H₅⁴⁺ as an irregular planar cluster, lowest π state: a lower bound from the local energy, built term by term

An electron moves around these fixed nuclei, with positions (x, y, z) in bohr:
  1: charge 1 at (0.6, 1.5, 0)
  2: charge 1 at (2.1, −4.1, 0)
  3: charge 1 at (5.5, 2.2, 0)
  4: charge 1 at (−3.2, −1.6, 0)
  5: charge 1 at (−5, 2, 0)
E is the lowest level that is odd in z. In atomic units, without the constant repulsion between the nuclei, H = −∇²/2 + V, where V is the sum over the nuclei of −(charge)/(distance from the nucleus). The lowest such state is χ = z times a positive function, as it has no nodes beyond those that its symmetry forces. Since ∇²χ = 0, ∇²(χf) = χΔf, where Δf = ∇²f + 2∇χ·∇f/χ.
A variational calculation with many Gaussians gives E ≈ −0.8302 (computed). The task is to prove a lower bound without a basis set.

Terms that are alike share a coefficient, and are written as sums:
  Σ is over all the nuclei
  Σ_A is over nucleus 1
  Σ_B is over nucleus 2
  Σ_C is over nucleus 3
  Σ_D is over nucleus 4
  Σ_F is over nucleus 5
  Σ_K is over the pair (4, 5), 4.0 apart
  Σ_L is over the pair (1, 4), 4.9 apart
  Σ_M is over the pair (1, 3), 4.9 apart
  Σ_N is over the pair (1, 5), 5.6 apart
  Σ_P is over the pair (2, 4), 5.9 apart
  Σ_T is over the triple (1, 4, 5)
  Σ_U is over the triple (1, 2, 4)
Inside a sum, a, b and d are the electron's distances from the first, second and third nucleus. So |∇a| = 1 and Δa = 4/a, and c = ∇a·∇b is the cosine of the angle between the directions to the two nuclei. Also r² = x² + y² + z².

The local energy of φ = χ exp(−S) is
  W = Hφ/φ = V + ΔS/2 − |∇S|²/2.
For any state ψ of this symmetry, integration by parts gives ⟨ψ|H − W|ψ⟩ = ∫|∇ψ − ψ∇φ/φ|²/2 ≥ 0, so E ≥ inf W (Barta's inequality). Here S must be finite inside the region. It may have cusps, but no kink across a surface, which would add a delta function to W. W is concave in the coefficients of S, so optimizing them is a convex problem with one constraint for each configuration, and only a few constraints are active. Limits are for ε → 0⁺. Where W diverges, the constraint is that its leading coefficient is not negative. Multipliers and optimized values are only computed. The multipliers add up to 1, apart from those where W diverges, and negligible ones are left out. “Proved” means that W ≥ the bound was verified for all configurations by interval arithmetic on boxes, with 1/r as a coordinate far away, and with each pole bounded through its coefficient. Proved bounds are rounded down, and the gaps and their percentages come from the bounds and E as printed.

Start with S = α Σ_A(a) + β Σ_B(a) + γ Σ_C(a) + δ Σ_D(a) + η Σ_F(a), a product of orbitals on all the nuclei. W's poles at the nuclei must not be negative, so α ≥ 1/2, β ≥ 1/2, γ ≥ 1/2, δ ≥ 1/2 and η ≥ 1/2. But far away all the ∇a are parallel, so |∇S|² tends to at least 25/4, and the best bound is only −25/8. S needs each cusp only near its own nucleus.

Each new term comes from a scan of simple ones, with additive constants sized from the variational calculation. Every candidate in turn is added, with all the coefficients roughly optimized, and one is picked by how close its bound comes to the computed E, with a penalty for a long formula. The other candidates shown are sampled afterwards, favouring those that gain, but leaving out any that beat it or nearly tie. Pairs of the candidates shown are tried too, though some may be skipped. A pair is kept only if it looks clearly better than those tried that include the term picked and have no tiny coefficient. The search also tries dropping a term that it added earlier, or changing any additive constant in it. These tries are reported only when they are adopted.

Round 1. About 390 candidates are tried for a term ζf, including these:
  f = Σ_P((a − b)³), Δf = Σ_P(−12a²/b + 48a + 12b²/a − 48b − 12ac + 12bc).
  f = ln(Σ(exp(−0.4a))), for which, with m for the sum, ∇m = Σ((−0.4 exp(−0.4a))∇a), Δm = Σ((0.16 − 1.6/a) exp(−0.4a)) and Δf = Δm/m − |∇m|²/m².
  f = Σ_U(abd/(a + b + d)²).
  f = ln(Σ_A(exp(−a)) + Σ_B(exp(−a)) + 0.7 Σ_C(exp(−a)) + Σ_D(exp(−a)) + Σ_F(exp(−a))).
With all the coefficients optimized again:
  f | best ζ | bound
  Σ_P((a − b)³) | no gain (meaning under about 1% of what is left to gain)
  ln(Σ(exp(−0.4a))) | −1.6 | −0.855
  Σ_U(abd/(a + b + d)²) | 3.1 | −1.079
  ln(Σ_A(exp(−a)) + Σ_B(exp(−a)) + 0.7 Σ_C(exp(−a)) + Σ_D(exp(−a)) + Σ_F(exp(−a))) | −0.45 | −0.900
Keep ln(Σ(exp(−0.4a))), so that S = α Σ_A(a) + β Σ_B(a) + γ Σ_C(a) + δ Σ_D(a) + η Σ_F(a) + ζ ln(Σ(exp(−0.4a))).
With ζ = −1.6, η = 0.04, δ = 0.15, γ = 0.06, β = 0.03 and α = 0.12, E ≥ −0.856 is proved, which leaves a gap of 0.026 to the computed E.

Round 2. About 350 candidates are tried for a term κf, including these:
  f = x²/√(30 + r²), Δf = −9x²/((30 + r²)√(30 + r²)) + 3r²x²/((30 + r²)²√(30 + r²)) + 2/√(30 + r²).
  f = Σ_D(ln(10 + a)), Δf = Σ_D(4/(a(10 + a)) − 1/(10 + a)²).
  f = ln(0.5 Σ_A(exp(−0.5a)) + Σ_B(exp(−0.5a)) + Σ_C(exp(−0.5a)) + Σ_D(exp(−0.5a)) + Σ_F(exp(−0.5a))).
  f = y/(30 + r²)², Δf = 24r²y/(30 + r²)⁴ − 28y/(30 + r²)³.
  f = Σ_A(ln(3 + a)), Δf = Σ_A(4/(a(3 + a)) − 1/(3 + a)²).
With all the coefficients optimized again:
  f | best κ | bound
  x²/√(30 + r²) | −0.017 | −0.8544
  Σ_D(ln(10 + a)) | −3.5 | −0.8490
  ln(0.5 Σ_A(exp(−0.5a)) + Σ_B(exp(−0.5a)) + Σ_C(exp(−0.5a)) + Σ_D(exp(−0.5a)) + Σ_F(exp(−0.5a))) | 0.78 | −0.8475
  y/(30 + r²)² | −27 | −0.8544
  Σ_A(ln(3 + a)) | −0.80 | −0.8529
Keep ln(0.5 Σ_A(exp(−0.5a)) + Σ_B(exp(−0.5a)) + Σ_C(exp(−0.5a)) + Σ_D(exp(−0.5a)) + Σ_F(exp(−0.5a))), so that S = α Σ_A(a) + β Σ_B(a) + γ Σ_C(a) + δ Σ_D(a) + η Σ_F(a) + ζ ln(Σ(exp(−0.4a))) + κ ln(0.5 Σ_A(exp(−0.5a)) + Σ_B(exp(−0.5a)) + Σ_C(exp(−0.5a)) + Σ_D(exp(−0.5a)) + Σ_F(exp(−0.5a))).
With κ = 0.8, ζ = −2.7, η = 0.06, δ = 0.154, γ = 0.07, β = 0.03 and α = 0.055, E ≥ −0.8479 is proved, which leaves a gap of 0.018.

Round 3. About 340 candidates are tried for a term νf, including these:
  f = Σ_D(1/(10 + a²)), Δf = Σ_D(8a²/(10 + a²)³ − 10/(10 + a²)²).
  f = Σ_M(ln(30 + (a − b)²)), Δf = Σ_M(8(a − b)/(a(30 + (a − b)²)) − 8(a − b)/(b(30 + (a − b)²)) + 4(1 − c)/(30 + (a − b)²) + 8(a − b)²(c − 1)/(30 + (a − b)²)²).
  f = Σ_L(ln(a + b)), Δf = Σ_L(4/(a(a + b)) + 4/(b(a + b)) − 2(1 + c)/(a + b)²).
  f = Σ_T(ln(a + b + d)).
  f = Σ_L(ln(3 + (a − b)²)), Δf = Σ_L(8(a − b)/(a(3 + (a − b)²)) − 8(a − b)/(b(3 + (a − b)²)) + 4(1 − c)/(3 + (a − b)²) + 8(a − b)²(c − 1)/(3 + (a − b)²)²).
  f = ln(Σ_A(exp(−0.25a)) + Σ_B(exp(−0.25a)) + 2 Σ_C(exp(−0.25a)) + Σ_D(exp(−0.25a)) + Σ_F(exp(−0.25a))).
  f = Σ_T(abd/(a + b + d)³).
With all the coefficients optimized again:
  f | best ν | bound
  Σ_D(1/(10 + a²)) | 4.2 | −0.8435
  Σ_M(ln(30 + (a − b)²)) | 0.16 | −0.8465
  Σ_L(ln(a + b)) | −0.27 | −0.8427
  Σ_T(ln(a + b + d)) | −0.31 | −0.8437
  Σ_L(ln(3 + (a − b)²)) | no gain
  ln(Σ_A(exp(−0.25a)) + Σ_B(exp(−0.25a)) + 2 Σ_C(exp(−0.25a)) + Σ_D(exp(−0.25a)) + Σ_F(exp(−0.25a))) | 0.93 | −0.8470
  Σ_T(abd/(a + b + d)³) | no gain
Keep Σ_L(ln(a + b)), so that S = α Σ_A(a) + β Σ_B(a) + γ Σ_C(a) + δ Σ_D(a) + η Σ_F(a) + ζ ln(Σ(exp(−0.4a))) + κ ln(0.5 Σ_A(exp(−0.5a)) + Σ_B(exp(−0.5a)) + Σ_C(exp(−0.5a)) + Σ_D(exp(−0.5a)) + Σ_F(exp(−0.5a))) + ν Σ_L(ln(a + b)).
With ν = −0.27, κ = 0.7, ζ = −2.59, η = 0.06, δ = 0.18, γ = 0.06, β = 0.038 and α = 0.096, E ≥ −0.8431 is proved, which leaves a gap of 0.013.
At the optimum, the active constraints with the largest multipliers are:
  (1) (−1.75, −0.42, 2.67), 3.3 from nucleus 4: multiplier 0.575
  (2) (1.2, 0, 2.4), 2.9 from nucleus 1: multiplier 0.15
  (3) (1, 3.2, 0), 1.7 from nucleus 1: multiplier 0.07
  (4) (−6.3, 2.8, 0), 1.5 from nucleus 5: multiplier 0.07

Round 4. About 340 candidates are tried for a term τf, including these:
  f = ln(Σ(1/(5 + a))), for which, with m for the sum, ∇m = Σ((−1/(5 + a)²)∇a), Δm = Σ(2/(5 + a)³ − 4/(a(5 + a)²)) and Δf = Δm/m − |∇m|²/m².
  f = Σ_A(ln(30 + a²)), Δf = Σ_A(10/(30 + a²) − 4a²/(30 + a²)²).
  f = Σ_L(ab/(a + b)), Δf = Σ_L(4a/(b(a + b)) + 4b/(a(a + b)) + 2c/(a + b) − 2a(3 + c)/(a + b)² − 2b(3 + c)/(a + b)² + 4ab(1 + c)/(a + b)³).
  f = Σ_L(a/(3 + b)), Δf = Σ_L(4/(a(3 + b)) − 4a/(b(3 + b)²) − 2c/(3 + b)² + 2a/(3 + b)³).
  f = Σ_P((a − b)³).
With all the coefficients optimized again:
  f | best τ | bound
  ln(Σ(1/(5 + a))) | 1.2 | −0.8407
  Σ_A(ln(30 + a²)) | 0.23 | −0.8421
  Σ_L(ab/(a + b)) | −0.066 | −0.8412
  Σ_L(a/(3 + b)) | 0.15 | −0.8412
  Σ_P((a − b)³) | 0.00025 | −0.8421
Keep ln(Σ(1/(5 + a))), so that S = α Σ_A(a) + β Σ_B(a) + γ Σ_C(a) + δ Σ_D(a) + η Σ_F(a) + ζ ln(Σ(exp(−0.4a))) + κ ln(0.5 Σ_A(exp(−0.5a)) + Σ_B(exp(−0.5a)) + Σ_C(exp(−0.5a)) + Σ_D(exp(−0.5a)) + Σ_F(exp(−0.5a))) + ν Σ_L(ln(a + b)) + τ ln(Σ(1/(5 + a))).
With τ = 1.2, ν = −0.22, κ = 0.8, ζ = −2.88, η = 0.073, δ = 0.186, γ = 0.065, β = 0.05 and α = 0.106, E ≥ −0.841 is proved, which leaves a gap of 0.011.
At the optimum, the active constraints with the largest multipliers are:
  (1) (−2, −0.6, 3.2), 3.6 from nucleus 4: multiplier 0.53
  (2) (1.6, −0.3, 2.1), 2.9 from nucleus 1: multiplier 0.18
  (3) (−1.6, −0.2, 0), 2.1 from nucleus 4: multiplier 0.11
  (4) (−5.3, −3.5, 0), 2.8 from nucleus 4: multiplier 0.08

Round 5. About 330 candidates are tried for a term ξf, including these:
  f = Σ_M(ab/(10 + a + b)), Δf = Σ_M(4a/(b(10 + a + b)) + 4b/(a(10 + a + b)) + 2c/(10 + a + b) − 2a(3 + c)/(10 + a + b)² − 2b(3 + c)/(10 + a + b)² + 4ab(1 + c)/(10 + a + b)³).
  f = ln(Σ_A(exp(−a)) + Σ_B(exp(−a)) + Σ_C(exp(−a)) + Σ_D(exp(−a)) + 2 Σ_F(exp(−a))).
  f = Σ_K(ln(a + b)), Δf = Σ_K(4/(a(a + b)) + 4/(b(a + b)) − 2(1 + c)/(a + b)²).
  f = Σ_F(ln(1 + a)), Δf = Σ_F(4/(a(1 + a)) − 1/(1 + a)²).
  f = ln(Σ_A(exp(−0.6a)) + Σ_B(exp(−0.6a)) + Σ_C(exp(−0.6a)) + 0.5 Σ_D(exp(−0.6a)) + Σ_F(exp(−0.6a))).
  f = Σ_N(ln(10 + (a − b)²)), Δf = Σ_N(8(a − b)/(a(10 + (a − b)²)) − 8(a − b)/(b(10 + (a − b)²)) + 4(1 − c)/(10 + (a − b)²) + 8(a − b)²(c − 1)/(10 + (a − b)²)²).
With all the coefficients optimized again:
  f | best ξ | bound
  Σ_M(ab/(10 + a + b)) | −0.037 | −0.8406
  ln(Σ_A(exp(−a)) + Σ_B(exp(−a)) + Σ_C(exp(−a)) + Σ_D(exp(−a)) + 2 Σ_F(exp(−a))) | 0.019 | −0.8404
  Σ_K(ln(a + b)) | −0.050 | −0.8405
  Σ_F(ln(1 + a)) | 0.023 | −0.8405
  ln(Σ_A(exp(−0.6a)) + Σ_B(exp(−0.6a)) + Σ_C(exp(−0.6a)) + 0.5 Σ_D(exp(−0.6a)) + Σ_F(exp(−0.6a))) | 0.33 | −0.8376
  Σ_N(ln(10 + (a − b)²)) | 0.025 | −0.8403
Keep ln(Σ_A(exp(−0.6a)) + Σ_B(exp(−0.6a)) + Σ_C(exp(−0.6a)) + 0.5 Σ_D(exp(−0.6a)) + Σ_F(exp(−0.6a))), so that S = α Σ_A(a) + β Σ_B(a) + γ Σ_C(a) + δ Σ_D(a) + η Σ_F(a) + ζ ln(Σ(exp(−0.4a))) + κ ln(0.5 Σ_A(exp(−0.5a)) + Σ_B(exp(−0.5a)) + Σ_C(exp(−0.5a)) + Σ_D(exp(−0.5a)) + Σ_F(exp(−0.5a))) + ν Σ_L(ln(a + b)) + τ ln(Σ(1/(5 + a))) + ξ ln(Σ_A(exp(−0.6a)) + Σ_B(exp(−0.6a)) + Σ_C(exp(−0.6a)) + 0.5 Σ_D(exp(−0.6a)) + Σ_F(exp(−0.6a))).
With ξ = 0.33, τ = 1.4, ν = −0.2, κ = 1.06, ζ = −3.93, η = 0.067, δ = 0.147, γ = 0.057, β = 0.044 and α = 0.087, E ≥ −0.8378 is proved, which leaves a gap of 0.0076.
At the optimum, the active constraints with the largest multipliers are:
  (1) (0.82, 0.91, 2.54), 2.6 from nucleus 1: multiplier 0.405
  (2) (−2.8, −1.1, 3.1), 3.2 from nucleus 4: multiplier 0.37
  (3) (−1.8, −0.5, 0), 1.8 from nucleus 4: multiplier 0.1
  (4) (1.8, −2.4, 2.5), 3.0 from nucleus 2: multiplier 0.06

Round 6. About 330 candidates are tried for a term θf, including these:
  f = Σ_M((a − b)⁴), Δf = Σ_M(16(a − b)³/a − 16(a − b)³/b + 24(1 − c)(a − b)²).
  f = y/(3 + r²), Δf = 8r²y/(3 + r²)³ − 14y/(3 + r²)².
  f = ln(Σ(1/(5 + a²))), for which, with m for the sum, ∇m = Σ((−2a/(5 + a²)²)∇a), Δm = Σ(8a²/(5 + a²)³ − 10/(5 + a²)²) and Δf = Δm/m − |∇m|²/m².
  f = ln(Σ_A(exp(−0.5a)) + Σ_B(exp(−0.5a)) + 0.5 Σ_C(exp(−0.5a)) + Σ_D(exp(−0.5a)) + Σ_F(exp(−0.5a))).
  f = Σ_N(ab/(10 + a + b)), Δf = Σ_N(4a/(b(10 + a + b)) + 4b/(a(10 + a + b)) + 2c/(10 + a + b) − 2a(3 + c)/(10 + a + b)² − 2b(3 + c)/(10 + a + b)² + 4ab(1 + c)/(10 + a + b)³).
  f = Σ_K((a − b)³), Δf = Σ_K(−12a²/b + 48a + 12b²/a − 48b − 12ac + 12bc).
With all the coefficients optimized again:
  f | best θ | bound
  Σ_M((a − b)⁴) | no gain
  y/(3 + r²) | no gain
  ln(Σ(1/(5 + a²))) | 0.049 | −0.8371
  ln(Σ_A(exp(−0.5a)) + Σ_B(exp(−0.5a)) + 0.5 Σ_C(exp(−0.5a)) + Σ_D(exp(−0.5a)) + Σ_F(exp(−0.5a))) | −0.39 | −0.8365
  Σ_N(ab/(10 + a + b)) | 0.070 | −0.8369
  Σ_K((a − b)³) | −0.00029 | −0.8367
Keep ln(Σ_A(exp(−0.5a)) + Σ_B(exp(−0.5a)) + 0.5 Σ_C(exp(−0.5a)) + Σ_D(exp(−0.5a)) + Σ_F(exp(−0.5a))), so that S = α Σ_A(a) + β Σ_B(a) + γ Σ_C(a) + δ Σ_D(a) + η Σ_F(a) + ζ ln(Σ(exp(−0.4a))) + κ ln(0.5 Σ_A(exp(−0.5a)) + Σ_B(exp(−0.5a)) + Σ_C(exp(−0.5a)) + Σ_D(exp(−0.5a)) + Σ_F(exp(−0.5a))) + ν Σ_L(ln(a + b)) + τ ln(Σ(1/(5 + a))) + ξ ln(Σ_A(exp(−0.6a)) + Σ_B(exp(−0.6a)) + Σ_C(exp(−0.6a)) + 0.5 Σ_D(exp(−0.6a)) + Σ_F(exp(−0.6a))) + θ ln(Σ_A(exp(−0.5a)) + Σ_B(exp(−0.5a)) + 0.5 Σ_C(exp(−0.5a)) + Σ_D(exp(−0.5a)) + Σ_F(exp(−0.5a))).
With θ = −0.4, ξ = 0.4, τ = 1.6, ν = −0.14, κ = 1.15, ζ = −3.63, η = 0.082, δ = 0.136, γ = 0.07, β = 0.053 and α = 0.074, E ≥ −0.8368 is proved, which leaves a gap of 0.0066.

In all, S = 0.074 Σ_A(a) + 0.053 Σ_B(a) + 0.07 Σ_C(a) + 0.136 Σ_D(a) + 0.082 Σ_F(a) − 3.63 ln(Σ(exp(−0.4a))) + 1.15 ln(0.5 Σ_A(exp(−0.5a)) + Σ_B(exp(−0.5a)) + Σ_C(exp(−0.5a)) + Σ_D(exp(−0.5a)) + Σ_F(exp(−0.5a))) − 0.14 Σ_L(ln(a + b)) + 1.6 ln(Σ(1/(5 + a))) + 0.4 ln(Σ_A(exp(−0.6a)) + Σ_B(exp(−0.6a)) + Σ_C(exp(−0.6a)) + 0.5 Σ_D(exp(−0.6a)) + Σ_F(exp(−0.6a))) − 0.4 ln(Σ_A(exp(−0.5a)) + Σ_B(exp(−0.5a)) + 0.5 Σ_C(exp(−0.5a)) + Σ_D(exp(−0.5a)) + Σ_F(exp(−0.5a)))
gives E ≥ −0.8368. The gap is 0.79% of the binding energy, −E.